Quantum bond vibrations in the dianion of s-indacene, C₁₂H₈²⁻

In a Su–Schrieffer–Heeger model without Coulomb terms, 14 π electrons in all, each of spin ½, move on 12 carbon atoms, bonded along 1–2–3–4–5–6–7–8–9–10–11–12–1, 3–11, 5–9. The one-electron matrix h has −t on each of the 14 bonds, and each t is the coordinate of its own untruncated oscillator, with the potential (t − 1)²/κ and the quantum ω. In units of an unstrained bond's hopping, κ = 0.4 and ω = 0.05. Enclose the ground energy E, counted from the free oscillators' zero-point energy.

Bounds are rounded outwards (lower ones down, upper ones up), and both terms of a bond's energy are rounded so as to lower it. The tables' gaps come from the printed numbers.

At t = 1, det(x + h) = x(x − 2)(x² + x − 1)²(x² + x − 3)(x⁴ − x³ − 5x² + 2x + 4). The occupied Hückel levels are −2.438, −2.000, −1.303, −1.139, −0.618, −0.618, 0, which before rounding give −16.231. A Lewis structure that doubles 1–12, 2–3, 4–5, 6–7, 8–9, at t = 1.4, gives E ≤ −5·2.4 = −12.

At any geometry the electrons' energy is at least −tr|X| + 2μ, with X = h − μ, and tr|X| ≤ tr(A + XA⁻¹X)/2 for every matrix A > 0. That is quadratic in the t's, so H lies above a set of softened harmonic oscillators. For μ = 0 and a diagonal A, each atom adds −A/2. A bond gains −ct², with c the mean of 1/A on its two atoms, and its ground energy is −c/(1 − κc) + (ω/2)(√(1 − κc) − 1).
A = 1.9, as in McClelland's bound, gives E ≥ −12·0.95 − 14(0.6667 + 0.0028) = −20.773. Better, take A = 1.8 on the eight atoms with two bonds and 2.2 on the four atoms with three bonds:
four bonds of type 2–2: c = 5/9, 1 − κc = 7/9, energy −0.7143 − 0.003
eight bonds of type 2–3: c = 50/99, 1 − κc = 79/99, energy −0.633 − 0.0027
two bonds of type 3–3: c = 5/11, 1 − κc = 9/11, energy −0.5556 − 0.0024
So E ≥ −(8·1.8 + 4·2.2)/2 − 4·0.7173 − 8·0.6357 − 2·0.558 = −20.6708.

From above, relaxing the bonds to t = 1 + κp, with p the bond order, moves the levels to −2.99, −2.46, −1.62, −1.44, −0.76, −0.76, 0, at an elastic cost of 1.907. From the unrounded levels, that determinant gives E ≤ −18.136, and mixing in states with one phonon and one electron–hole pair gives E ≤ −18.152 (30 ms). The unrounded levels' HOMO–LUMO gap goes from 0.820 to 1.041. The tables give upper minus lower bound relative to the upper bound's gain over Hückel, here 1.921. The choice A = |X|, with μ at the Fermi level, makes the inequality exact at one geometry. At the relaxed one its diagonal is 1.72, 1.64, 2.00, 1.54, 2.00, 1.64, 1.72, 1.64, 2.00, 1.54, 2.00, 1.64. The first two rows are worked above, and each later bound is a separate certificate with a full matrix A.
A | E ≥ | gap
a number | −20.773 | 136%
by number of bonds | −20.6708 | 131%
|X| with every t ≈ 1.23 | −18.205 | 2.8%
|X| at the relaxed geometry | −18.196 | 2.3%
optimized (0.1 s) | −18.195 | 2.2%

At the relaxed geometry the comparison potential touches the true one and is convex, so for classical nuclei that geometry is the global minimum (to 10⁻⁶ in energy). The optimized A leaves frequencies of 0.77, 0.78, 0.78, 0.78, 0.80, 0.81, 0.84, 0.84, 0.87, 0.87, 0.87, 0.88, 0.90, 0.90 times ω. Against the determinant it loses 0.059, 0.56% of that in the potential's minimum and 99.44% in zero-point energy, while the phonon admixture gains 0.016. Uncertified:
bonds | Hückel p | relaxed t | mean t in the lower bound
1–2, 1–12, 6–7, 7–8 | 0.66 | 1.26 | 1.26
2–3, 5–6, 8–9, 11–12 | 0.54 | 1.22 | 1.22
3–4, 4–5, 9–10, 10–11 | 0.59 | 1.24 | 1.24
3–11, 5–9 | 0.47 | 1.18 | 1.18

one change | range of relaxed t | E ≥, relaxed A | E ≥, optimized A | E ≤ | gap
ω = 0.03 | as above | −18.172 | −18.172 | −18.146 | 1.4%
ω = 0.3 | as above | −18.488 | −18.477 | −18.220 | 13%
ω = 0.5 | as above | −18.721 | −18.693 | −18.265 | 21%
ω = 1 | as above | −19.305 | −19.208 | −18.354 | 40%
κ = 0.1 | 1.05 to 1.07 | −16.724 | −16.724 | −16.712 | 2.5%
κ = 0.2 | 1.09 to 1.13 | −17.215 | −17.215 | −17.192 | 2.4%
κ = 0.3 | 1.14 to 1.20 | −17.706 | −17.706 | −17.672 | 2.4%
κ = 1.2 | 1.54 to 1.80 | −22.103 | −22.101 | −21.987 | 2.0%
κ = 1.5 | 1.67 to 1.99 | −23.571 | −23.564 | −23.423 | 2.0%